The transverse-field Ising model on a polyhedron of 10 triangles and 2 pentagons, at Γ = 0.5

With Pauli matrices on 10 sites, H = C − Γ Σ Xᵢ and C = Σ J ZᵢZⱼ over 20 bonds:
J = 2 on 2–4, 6–7, 6–9, 7–8, 8–9
J = 1 on 2–7, 4–5, 4–10, 5–9, 7–9, 9–10
J = −1 on 1–2, 1–4, 1–10, 2–3, 3–4, 3–5, 5–6, 5–10, 8–10
Bound the lowest energy E₀.

Bounds are rounded outwards (lower ones down, upper ones up), and the values g(b) are rounded down before they are summed. Errors come from the printed bounds.

C is least, −19, in 2 configurations, such as {4,7,9} down, which frustrates 1–4, 3–4, 7–9. So −19 − 10×0.5 = −24 ≤ E₀ ≤ −19. Give each site half of its bonds' energy, of size at most ½Σ|J|. Xᵢ anticommutes with that, so E₀ ≥ −2×√(0.5² + 1.5²) − 5×√(0.5² + 2.5²) − 2×√(0.5² + 3²) − √(0.5² + 3.5²) ≥ −25.529. That ignores frustration. Sharing out only 0.25C, and bounding the rest by C's minimum, E₀ ≥ −0.75×19 − 2×√(0.5² + 0.375²) − 5×√(0.5² + 0.625²) − 2×√(0.5² + 0.75²) − √(0.5² + 0.875²) ≥ −22.313.

No off-diagonal element is positive, so E₀ ≥ min Hψ/ψ over configurations, for any ψ > 0 (Barta). Take ψ = r^(C/2) with r = 0.643. If flipping site i raises C by 2bᵢ, then Hψ/ψ = Σ g(bᵢ) with g(b) = −b/2 − 0.5×0.643ᵇ, which is at least −3.523 at b = 7, −3.036 at 6, −2.555 at 5, −2.086 at 4, −1.633 at 3, −1.207 at 2, −0.822 at 1, −0.5 at 0, −0.278 at −1, −0.21 at −2, −0.381 at −3, −0.926 at −4, −2.049 at −5, −4.075 at −6, −7.503 at −7. The worst configuration at 8 of the 20 values of C:
C | configurations | down spins of the worst | Hψ/ψ
−19 | 2 | {4,7,9} | 6g(5) + g(4) + g(2) + 2g(1) ≥ −20.267
−17 | 4 | {1,4,7,9} | 4g(5) + 2g(4) + 2g(3) + g(1) + g(−1) ≥ −18.758
−15 | 4 | {1,3,4,7,9} | g(6) + 3g(5) + g(4) + 2g(3) + g(1) + 2g(−1) ≥ −17.431
−7 | 78 | {1,2,5,6,8} | g(5) + g(4) + 3g(3) + g(2) + g(1) + 2g(−1) + g(−5) ≥ −14.174
1 | 150 | {1,3,5,6,8} | g(5) + 3g(3) + g(2) + g(−1) + g(−3) + g(−4) + 2g(−5) ≥ −14.344
3 | 90 | {4} | 3g(3) + g(2) + 2g(1) + 2g(−3) + g(−6) + g(−7) ≥ −20.09
7 | 76 | {1,3,4} | g(6) + 2g(1) + 3g(−1) + 2g(−3) + g(−6) + g(−7) ≥ −17.854
19 | 2 | {1,3} | 2g(−1) + 4g(−3) + g(−5) + 2g(−6) + g(−7) ≥ −19.782
The other 12 values of C give at least −18.803, so Barta's bound is E₀ ≥ −20.267.

The eigenvector certifies −19.47954 ≤ E₀ ≤ −19.47953. It has mean X ≈ 0.19, and weight ≈ 0.87 on the 2 minima of C. Optimized Barta and Rayleigh bounds, with sizes counted after symmetry, and errors from that upper end relative to the 0.47953 that it gains below −19:
  log ψ ∝ C (1 parameter): −20.261 (163%) and −19.293 (39%)
  a weight per bond (12 parameters, 0.1 s): −19.539 (12%) and −19.420 (12%)
  + ZᵢZⱼ at distance 2 (26 parameters): −19.499 (4.1%) and −19.468 (2.4%)
  + all ZᵢZⱼ (27 parameters): −19.497 (3.6%) and −19.469 (2.2%)
  + any function of each bᵢ (47 parameters, 0.6 s): −19.48017 (0.13%) and −19.47914 (0.081%)
Minimizing ⟨H⟩ subject only to ⟨O†O⟩ ≥ 0 needs no enumeration. It gives −19.584 (22%; 88 moments) with O spanned by 1 and single Paulis, −19.560 (17%; 235 moments) with bond ZZ too and −19.47985 (0.067%; 1739 moments, 3 s) with all bond strings.

The two simple lower bounds at other fields, each retuned, with wC shared out among the sites and the rest bounded by C's minimum:
Γ | w | anticommutation ≥ | r | Barta ≥ | E₀ ≤
0.25 | 0.1 | −20.67 | 0.574 | −19.49 | −19.12
1 | 0.45 | −25.62 | 0.726 | −22.47 | −20.80
3 | 1 | −39.33 | 0.8606 | −36.53 | −33.15
10 | 1 | −103.24 | 0.9519 | −102.21 | −100.85